Three qubits on a triangle with XY exchange, and one mode with transverse coupling

With Pauli matrices X, Y, Z and an untruncated oscillator a, in units of a's quantum,
H = 0.25(Z₁ + Z₂ + Z₃) − 0.25(X₁X₂ + Y₁Y₂ + X₁X₃ + Y₁Y₃ + X₂X₃ + Y₂Y₃) + a†a + 0.5(X₁ + X₂ + X₃)(a + a†).
Bound the ground energy E from below, by sums of squares and by constraints on the ground state's moments.

Bounds are rounded outwards (lower ones down, upper ones up). Gaps and percentages come from the printed numbers, unless stated otherwise.

H is real and commutes with Z₁Z₂Z₃(−1)^(a†a) and permutations of the qubits. A Ritz state with up to 16 quanta gives E ≤ −3.08276, which is S ≈ 1.83 below the uncoupled level at −1.250. Dropping the square A†A with A = 0.5(X₁ + X₂ + X₃) + a leaves −0.75 + 0.25(Z₁ + Z₂ + Z₃) − 0.75(X₁X₂ + X₁X₃ + X₂X₃) − 0.25(Y₁Y₂ + Y₁Y₃ + Y₂Y₃), so E ≥ −3.2321, a gap of 0.082 S.

Any other squares A†A may be dropped too, if what remains acts on the qubits alone. Letting A combine a, a† and qubit operators of the same symmetry gives −3.1186, closing 76% of that gap. Further terms in A, the best pair first, with the runners-up in brackets:
(X₁X₂a + X₁X₃a + X₂X₃a) and (X₁X₂a† + X₁X₃a† + X₂X₃a†): −3.0944, 92% closed (in their place, the pair with Z₁Z₂Z₃a would reach about −3.1007 and that with (Y₁Y₂a + Y₁Y₃a + Y₂Y₃a) −3.1026).
(Y₁Y₂a + Y₁Y₃a + Y₂Y₃a) and (Y₁Y₂a† + Y₁Y₃a† + Y₂Y₃a†): −3.0911, 94% closed (in their place, the pair with (Z₁Z₂a + Z₁Z₃a + Z₂Z₃a) would reach about −3.0911 and that with Z₁Z₂Z₃a −3.0925).
(Z₁a + Z₂a + Z₃a) and (Z₁a† + Z₂a† + Z₃a†): −3.0901, 95% closed (in their place, the pair with (i(X₁Y₂a + Y₁X₂a + X₁Y₃a + Y₁X₃a + X₂Y₃a + Y₂X₃a)) would reach about −3.0901 and that with (X₁X₂Z₃a + X₁Z₂X₃a + Z₁X₂X₃a) −3.0905).

Allowing every A that is linear in the oscillator is the same as minimizing ⟨H⟩ over moments of degree 2 with all ⟨A†A⟩ ≥ 0, and gives −3.0900. An eigenstate also has ⟨[H, O]⟩ = 0, which that optimum violates. Of the most violated cases, these four gain most, with shares from unrounded bounds:
[H, X₁Z₂a] = −0.5Z₂ − 0.5iX₁Y₂ − 0.5X₁Z₂X₃ + 0.5iY₂a − X₁Z₂a + 0.5iY₁Z₂a − 0.5i(X₁X₂Y₃a − X₁Y₂X₃a − Z₁Z₂Y₃a) − i(X₁Y₂a² + X₁Y₂a†a) has the mean −0.12. Imposed alone, it closes 36% of what is left.
[H, X₁Y₂Y₃a] = −0.5Y₂Y₃ + 0.5i(X₁Y₂Z₃ + X₁Z₂Y₃) + 0.5i(Z₁Y₂a + Z₁Y₃a − Y₂Z₃a − Z₂Y₃a) − 0.5i(X₁X₂Y₃a + X₁Y₂X₃a − Y₁Y₂Y₃a) − X₁Y₂Y₃a + i(X₁Y₂Z₃a² + X₁Y₂Z₃a†a + X₁Z₂Y₃a² + X₁Z₂Y₃a†a) has the mean 0.13. Imposed alone, it closes 27% of what is left.
[H, X₁Z₂Z₃a] = −0.5Z₂Z₃ − 0.5i(X₁Y₂Z₃ + X₁Z₂Y₃) + 0.5i(Y₂Z₃a + Z₂Y₃a) − X₁Z₂Z₃a + 0.5iY₁Z₂Z₃a − i(X₁Y₂Z₃a² + X₁Y₂Z₃a†a + X₁Z₂Y₃a² + X₁Z₂Y₃a†a) has the mean −0.11. Imposed alone, it closes 22% of what is left.
[H, iX₁X₂Y₃a] = −0.5i(X₁Y₃ + X₂Y₃) − 0.5X₁X₂Z₃ − 0.5(X₁Z₂a + Z₁X₂a − X₁Z₃a − X₂Z₃a) + 0.5(X₁X₂X₃a − X₁Y₂Y₃a − Y₁X₂Y₃a) − iX₁X₂Y₃a − X₁X₂Z₃a² − X₁X₂Z₃a†a has the mean 0.13. Imposed alone, it closes 13% of what is left.
A ground state has ⟨O†[H, O]⟩ ≥ 0 as well, since O cannot lower its energy. One case limits the fourth moment:
O = a²: ⟨X₁a†²a + X₂a†²a + X₃a†²a + 2a†²a²⟩ ≤ 0.

In the table O runs over the products whose commutator fits the degree, and ⟨Oᵢ†[H, Oⱼ]⟩ is a positive matrix. A row keeps the bound from a subset of its constraints if that came out higher.
constraints | moments | lower bound | gap/S | time
degree 2: squares | 35 | −3.0900 | 0.0040 | 20 ms
and [H, O] | 35 | −3.0842 | 7.9e-4 | 20 ms
and O†[H, O] | 35 | −3.08343 | 3.7e-4 | 0.1 s
degree 4: squares alone | 83 | −3.0900 | 0.0040 | 70 ms
and O†[H, O] for O = a² | 83 | −3.0856 | 0.0016 | 60 ms
and [H, O] | 83 | −3.08355 | 4.3e-4 | 50 ms
and O†[H, O] | 83 | −3.08343* | 3.7e-4 | 1 s
*Proved, but the solver was too inaccurate to tell whether these constraints give more.
Squares of degree 4 alone gain nothing, as their quartic terms cannot cancel. The solver's residuals are bounded with the ground state's ‖aᵏψ‖ ≤ 1.5ᵏ, which follows from taking those powers for O. Maximizing ⟨H⟩ under the last row's constraints gives E ≤ −3.0791 with no trial state.

With ⟨H⟩ held below the Ritz bound, the sixth row encloses these moments of the equal mixture of ground states:
moment | first row's optimum (uncertified) | proved
⟨Z₁⟩ | −0.138 | [−0.134, −0.131]
⟨X₁X₂⟩ | 0.972 | [0.969, 0.972]
⟨Y₁Y₂⟩ | 0.103 | [0.091, 0.098]
⟨X₁a⟩ | −1.443 | [−1.447, −1.438]
⟨a²⟩ | 2.165 | [2.15, 2.18]
⟨a†a⟩ | 2.149 | [2.13, 2.16]